Ising model on the three-layer fcc(100) film, with J₁, J₁′, J₁″, Y and h

The infinite three-layer fcc(100) film consists of the integer points (x, y, z) with x + y + z even and z = 0, 2 (type A) or 1 (type B), with metric R² = x² + y² + z². Each site has a spin σ = ±1, and H = Σ J σᵢσⱼ + Σ Y σᵢσⱼσₖσₗ − Σ h σᵢ, counting each pair once, with couplings labelled by symmetry class. Y acts on every image of the regular tetrahedron (0,0,0), (1,1,0), (1,0,1), (0,1,1) (4/3 per site).

class | R² | example | pairs per site
1 | 2 | (0,0,0) to (1,0,1), A–B | 8/3
1′ | 2 | (0,0,0) to (1,1,0), A–A | 4/3
1″ | 2 | (1,0,1) to (0,1,1), B–B | 2/3

Bound the ground-state energy per site, E₀, for (J₁, J₁′, J₁″, Y, h) = (3, 2, 3, −2, 1), (−4, 4, −2, 1, 1) and (3, −3, 1, 1, 17).

With spatial averages M = ⟨σ⟩, C = ⟨σᵢσⱼ⟩ and U = ⟨σᵢσⱼσₖσₗ⟩, the energy per site is E = (8/3)J₁C₁ + (4/3)J₁′C₁′ + (2/3)J₁″C₁″ + (4/3)YU − (2/3)hM_A − (1/3)hM_B. An inequality that holds in every state of a small cluster can be averaged over all the cluster's symmetry images. That makes it a linear constraint on these moments in any configuration, periodic or not. Below, a, b, c, … are the values on a cluster's sites, in order, and brackets give the classes of their pairs. Each step adds a constraint that the last optimum violates, and minimizes E again. The steps were picked from a wider search, with the final certificate known.

For (3, 2, 3, −2, 1), E = −(2/3)M_A − (1/3)M_B + 8C₁ + (8/3)C₁′ + 2C₁″ − (8/3)U. Term by term, E ≥ −49/3 at the moments (M_A, M_B, C₁, C₁′, C₁″, U) = (1, 1, −1, −1, −1, 1).
On the pair a (0,0,0), b (1,1,0) [types AA; in class 1′], L₁ = ⟨(1−a)(1−b)⟩ = 1 − 2M_A + C₁′ ≥ 0. It was −2 at the last optimum; now linear programming gives E ≥ −47/3 at (0, 1, −1, −1, −1, 1).
On (1,0,1), (0,1,1) [types BB; in class 1″], L₂ = ⟨(1−a)(1−b)⟩ = 1 − 2M_B + C₁″ ≥ 0. It was −2; now E ≥ −46/3 at (0, 0, −1, −1, −1, 1).
On the equilateral triangle a (0,0,0), b (1,1,0), c (1,0,1) [types AAB; ac, bc in class 1; ab in 1′], ⟨(a+b+c)²⟩ = 3 + 4C₁ + 2C₁′ ≥ 1, as the sum is odd, so L₃ = 1 + 2C₁ + C₁′ ≥ 0. It was −2; now E ≥ −32/3 at (1, 0, −1, 1, −1, 1).
On (0,0,0), (1,0,1), (0,1,1) [types ABB; ab, ac in 1; bc in 1″], (a+b+c)² ≥ 1 gives L₄ = 1 + 2C₁ + C₁″ ≥ 0. It was −2; now E ≥ −22/3 at (0, 0, 0, −1, −1, 1).
The certificate is E + 22/3 = (1/3)L₁ + (1/6)L₂ + (7/3)L₃ + (5/3)L₄ + (1/6)(1 + C₁″) + (8/3)(1 − U), in which no term is negative. From above, a search of periodic cells suggests σ = −1 only where x ≡ 0 mod 2 (6-site cell). Per cell 8 of 16, 8 of 8 and 4 of 4 pairs are antiparallel, which matches the optimum, so E₀ = −22/3.
Relative to the ordering energy (a uniformly random configuration’s energy minus this one’s), 22/3, the gap went 123%, 114%, 109%, 45%, 0, and dropping one constraint reopens it to 9.1% (L₁), 4.5% (L₂), 59% (L₃) or 45% (L₄). For general couplings the multipliers are h/3 on L₁, h/6 on L₂, (4J₁′ − h)/3 on L₃, (4J₁ − 4J₁′ + h)/3 on L₄, (8J₁′ + 4J₁″ − 8J₁ − 3h)/6 on (1 + C₁″) and −4Y/3 on (1 − U). Varying h alone, the proof holds for 0 ≤ h ≤ 4/3.

For (−4, 4, −2, 1, 1), E = −(2/3)M_A − (1/3)M_B − (32/3)C₁ + (16/3)C₁′ − (4/3)C₁″ + (4/3)U. With L₁ to L₄, E ≥ −19 at (0, 1, 1, −1, 1, −1).
On (0,0,0), (1,0,1) [types AB; in class 1], L₅ = ⟨(1+a)(1−b)⟩ = 1 + M_A − M_B − C₁ ≥ 0. It was −1; now E ≥ −56/3 at (0, 0, 1, −1, 1, −1).
On the sites of L₃, (a+b−c)² ≥ 1 gives L₆ = 1 − 2C₁ + C₁′ ≥ 0. It was −2; now E ≥ −9 at (1, 1, 1, 1, 1, −1).
On the regular tetrahedron a (0,0,0), b (1,1,0), c (1,0,1), d (0,1,1) [types AABB], add these lines, whose means follow the arrows:
  −ab → −C₁′
  −cd → −C₁″
  abcd → U
Over 2⁴ states the least sum is −1, so L₇ = 1 − C₁′ − C₁″ + U ≥ 0. It was −2; now E ≥ −25/3 at (0, 1, 0, −1, 1, −1).
The certificate is E + 25/3 = (1/3)L₁ + (16/3)L₆ + (1/3)L₇ + (1/3)(1 − M_B) + (1 − C₁″) + (1 + U). Take σ = −1 only at (0,0,0), (0,0,2), with periods (2,0,0), (0,2,0) (6-site cell). Per cell 8 of 16, 8 of 8 and 0 of 4 pairs are antiparallel, which matches the optimum, so E₀ = −25/3.
Relative to the ordering energy, 25/3, the gap went 128%, 124%, 8.0%, 0, and dropping one constraint reopens it to 8.0% (L₁), 124% (L₆) or 8.0% (L₇). For general couplings the multipliers are h/3 on L₁, −4J₁/3 on L₆, (h − 4J₁ − 4J₁′)/3 on L₇, h/3 on (1 − M_B), (4J₁ + 4J₁′ − 2J₁″ − h)/3 on (1 − C₁″) and (4J₁ + 4J₁′ + 4Y − h)/3 on (1 + U). Varying h alone, the proof holds for 0 ≤ h ≤ 4. Above 4 the structure is beaten by σ = +1 everywhere, with moments (1, 1, 1, 1, 1, 1).

For (3, −3, 1, 1, 17), E = −(34/3)M_A − (17/3)M_B + 8C₁ − 4C₁′ + (2/3)C₁″ + (4/3)U. With L₁ to L₇, E ≥ −27 at (1, 1, −1, 1, 1, 1).
On the sites of L₅, L₈ = ⟨(1−a)(1−b)⟩ = 1 − M_A − M_B + C₁ ≥ 0. It was −2; now E ≥ −52/3 at (1, 0, 0, 1, −1, −1).
The certificate is E + 52/3 = (7/6)L₄ + (4/3)L₇ + (17/3)L₈ + (17/3)(1 − M_A) + (8/3)(1 − C₁′) + (5/6)(1 + C₁″). Take σ = −1 only where 2x + z ≡ 1 mod 4 (6-site cell). Per cell 8 of 16, 0 of 8 and 4 of 4 pairs are antiparallel, which matches the optimum, so E₀ = −52/3.
Relative to the ordering energy, 52/3, the gap went 56%, 0, and dropping one constraint reopens it to 13% (L₄), 5.8% (L₇) or 56% (L₈). As M_B = (1/2)L₄ − L₈ + (1 − M_A) − (1/2)(1 + C₁″), any configuration within ε of E₀ has −(3/5)ε ≤ M_B ≤ (3/7)ε.

The searches whose results were kept took 0.7 s.